How strongly is ¹⁰⁷Ag⁺–²⁰Ne bound?

Let ρ = r/(2.6 Å) > 0 be the scaled separation in ¹⁰⁷Ag⁺–²⁰Ne, and u = 1/ρ. At rotational quantum number J, in cm⁻¹,

H = −B d²/dρ² + BJ(J + 1)u² + V, B = 0.1481, V = −341u⁴ − 979u⁶ − 6u⁸ + 820u¹⁰.

B belongs to the reduced mass 16.84 daltons. V was fitted to counterpoise-corrected CCSD(T) energies in a diffuse triple-zeta basis from 2.3 to 6.4 Å (rms error 2% of the depth), so its coefficients are not the true long-range constants. The rounded numbers define H, whose continuum starts at 0.

Bound the lowest energy E at J = 0, and find the highest J at which H has a negative eigenvalue. All claims are about this model, not about experiment.

Bounds, including the tabulated min U and any figure marked "at least" or "at most", are rounded outwards (lower ones down, upper ones up). The percentages below come from the printed numbers.

V is lowest at u = 0.9733 (r = 2.671 Å), so E ≥ −517.54. The harmonic quantum there is 87.68. For any W(u), H = B(−d/dρ + W)(d/dρ + W) + U at J = 0, with U = V − 0.1481(W² + u² dW/du), so E ≥ min U. The wall 820u¹⁰ keeps U bounded below only if W has degree at most 5, with a top coefficient of at most 74.5 in size. With a constant and one power, the bounds and their slack (the distance to the best upper bound below, −474.80750) are:

W | min U | slack/zero-point energy (42.7)
58 − 60u | −510 | 82%
58 − 62u² | −501 | 61%
57.6 − 64u³ | −493 | 43%
57 − 66u⁴ | −484.2 | 22%
56.63 − 68.1u⁵ | −475.9 | 2.6%

The best of these has U ≈ −474.950 − 341.000u⁴ + 1142.296u⁵ − 928.572u⁶ − 6.000u⁸ + 133.170u¹⁰, with minima −475.80 at u = 0.38 and −475.88 at u = 0.97. Each row below adds the power for which the search found the highest bound (the time is for its last solution alone):

added | W | min U | slack | time
u² | 53.81946 + 7.57654u² − 73.2504u⁵ | −474.8146 | 0.017% | 200 ms
u | 56.6128 − 7.24044u + 12.5837u² − 73.8111u⁵ | −474.8124 | 0.011% | 200 ms
u³ | 56.6002 − 6.59034u + 10.9249u² + 1.21876u³ − 74.0084u⁵ | −474.8121 | 0.011% | 200 ms
u⁴ | −42.69884 + 523.69458u − 1110.25995u² + 1175.13894u³ − 608.88246u⁴ + 51.15182u⁵ | −474.80777 | 0.00063% | 200 ms

From above, ρ^309 exp(−296.7ρ) has ⟨uⁿ⟩ = 593.4ⁿ(618 − n)!/618!. Its kinetic energy is 21.130 and ⟨V⟩ = −292.695 − 786.158 − 4.537 + 587.748, so E ≤ −474.51. With the same exponential, Ritz's method gives −474.8039 with ρ^308 to ρ^311, −474.80749 with ρ^306 to ρ^315 and −474.80750 with ρ^299 to ρ^328. The dissociation energy of ¹⁰⁷Ag⁺–²⁰Ne thus lies in [474.80750, 474.80777] cm⁻¹, at least 91.7% of the well's depth. The harmonic level, min V plus half the quantum or −473.7, is too high by at least 1.1.

Rotation unbinds the pair once 0.1481J(J + 1) + U/u² ≥ 0 everywhere. With W = 0, V/u² ≥ −572.82, which rules out J ≥ 62. With W = 51.6u − 74.4u⁵,

U/u² ≈ −401.967 − 341.000u² + 213.217u⁴ − 6.000u⁶ + 0.213u⁸ ≥ −541.443,

and 0.1481·60·61 = 542.046 rules out J ≥ 60. At J = 59, 60 powers of ρ give an energy of at most −13.1. So the last bound rotational level of ¹⁰⁷Ag⁺–²⁰Ne has J = 59.

Gaps and ratios use the printed bounds unless stated. Intermediate decimals and uncertified values are each rounded from full precision. The final lower bound is that of the W with 6 adjustable terms.